A ground-state bootstrap for a spin-½ chain with XIX, XX and XZ terms

Each site n ∈ ℤ has a spin ½, with Pauli matrices Xₙ, Yₙ, Zₙ, and

H = Σₙ [−XₙXₙ₊₂ − 0.5 XₙXₙ₊₁ − XₙZₙ₊₁].

Without a trial state, bound ⟨XₙXₙ₊₁⟩ and the energy per site, e, in every translation-invariant ground state.

Bounds are rounded outwards (lower ones down, upper ones up). Widths and percentages come from the printed bounds.

A ground state is stationary and no local operator A can lower its energy, so ⟨[H, A]⟩ = 0 and ⟨A†[H, A]⟩ ≥ 0. Here

[H, Xₙ] = 2i(−Xₙ₋₁Yₙ),
[H, Yₙ] = 2i(Xₙ₋₁Xₙ − 0.5Xₙ₋₁Zₙ − 0.5ZₙXₙ₊₁ − ZₙZₙ₊₁ − Xₙ₋₂Zₙ − ZₙXₙ₊₂),
[H, Zₙ] = 2i(0.5Xₙ₋₁Yₙ + 0.5YₙXₙ₊₁ + YₙZₙ₊₁ + Xₙ₋₂Yₙ + YₙXₙ₊₂).

A semidefinite program over locally translation-invariant density matrices on four spins gives only ⟨XₙXₙ₊₁⟩ ≥ −1. Each line adds one equation, or the real part of one inequality, rescaled and with its strings translated to the origin. It was picked for its gain and brevity, from up to 12 violated ones tried at that step. Its value at the previous optimum and the program's new bound follow. Any last steps that gained almost nothing are left out.
- A = 2X₁ + iY₁X₂: ⟨X₁X₂ + 5X₁Z₂ − 2X₁X₃⟩ ≥ 0 (was −3.00), and now ⟨XₙXₙ₊₁⟩ ≥ −0.763.
- A = Y₁: ⟨2X₁X₂ − X₁Z₂ − Z₁X₂ − 2Z₁Z₂ − 2X₁Z₃ − 2Z₁X₃⟩ = 0 (was −0.91), and now ⟨XₙXₙ₊₁⟩ ≥ −0.745.
- A = 2X₁ − Z₁ + iY₁X₂: ⟨2X₁X₂ + 7X₁Z₂ + Z₁X₂ + 2Z₁Z₂ − X₁X₃ + 2X₁Z₃ + 2Z₁X₃ − 2X₁X₄⟩ ≥ 1 (was 0.16), and now ⟨XₙXₙ₊₁⟩ ≥ −0.680.
- A = X₁Y₂X₃: ⟨2X₁X₂ − X₁Z₂ − Z₁X₂ − 2X₁X₂Z₃X₄ − 2X₁Y₂Y₃X₄ − 2X₁Z₂X₃X₄⟩ = 0 (was −0.59), and now ⟨XₙXₙ₊₁⟩ ≥ −0.676.

Starting afresh from ⟨XₙXₙ₊₁⟩ ≤ 1:
- A = 3X₁ + iY₁X₂: ⟨X₁X₂ + 10X₁Z₂ − 4X₁X₃⟩ ≥ 0 (was −3.00), and now ⟨XₙXₙ₊₁⟩ ≤ 0.921.
- A = Y₁: ⟨2X₁X₂ − X₁Z₂ − Z₁X₂ − 2Z₁Z₂ − 2X₁Z₃ − 2Z₁X₃⟩ = 0 (was 0.25), and now ⟨XₙXₙ₊₁⟩ ≤ 0.918.

Starting afresh from e ≤ 1.378:
- A = 2Y₁ + iZ₁Z₂: ⟨5X₁X₂ + 10X₁Z₂ − 4Z₁X₂ + 12X₁X₃ − 2X₁Z₃ − 4X₁Z₄⟩ ≥ 4 (was −20.18), and now e ≤ 0.267.
- A = Y₁ + 2Y₂ − 2iX₁X₂: ⟨5X₁X₂ + 18X₁Z₂ − 4Y₁Y₂ + 4Z₁X₂ − 2Z₁Z₂ + 6X₁X₃⟩ ≥ 8 (was −15.12), and now e ≤ −0.110.
- A = Y₁Y₂ + 3Z₁X₂: ⟨10X₁X₂ + 2X₁Z₂ + 6Z₁X₂ + 22X₁X₃ + 3X₁Z₃ + 6X₁Z₄⟩ ≥ 0 (was −19.43), and now e ≤ −0.300.

The state may be averaged over complex conjugation and over the Pauli strings that commute with H, which settles many equations. With the remaining ones that fit the window (for single strings A within it), and the inequalities of all A on k adjacent spins, the bounds are as follows. Widths are those of e, relative to the estimate |e| ≈ 1.65816 from the trial state below.

spins | k | equations | ⟨XₙXₙ₊₁⟩ | e | width / |e| | time
3 | 1 | 1 | −0.727 to 0.917 | −1.672 to 0.001 | 101% | 0.07 s
4 | 2 | 2 | −0.623 to 0.910 | −1.672 to −0.604 | 64% | 0.1 s
5 | 3 | 16 | −0.278 to 0.903 | −1.65891 to −0.814 | 51% | 0.6 s
6 | 3 | 56 | −0.033 to 0.9017 | −1.65891 to −0.829 | 50% | 10 s

A matrix-product state of bond dimension 16 has ⟨XₙXₙ₊₁⟩ = 0.9015 and proves e ≤ −1.65816. On six spins:

conditions | ⟨XₙXₙ₊₁⟩
equations only | −0.553 to 0.904
equations, k = 1 | −0.552 to 0.904
equations, k = 2 | −0.352 to 0.904
equations, k = 3 | −0.033 to 0.9017
e ≤ −1.65816 only | 0.882 to 0.913
equations, k = 3, e ≤ −1.65816 | 0.8965 to 0.9017

The interval from commutators, of width 0.9347, is 30 times wider than the one from the trial energy, of width 0.031. On six spins positivity alone gives e ≥ −1.65891, and commutators add nothing to these digits. Without a trial state, the best bounds are −0.033 ≤ ⟨XₙXₙ₊₁⟩ ≤ 0.9017 and −1.65891 ≤ e ≤ −0.829. They come from the first table's row for six spins. The programs' certificates are not printed.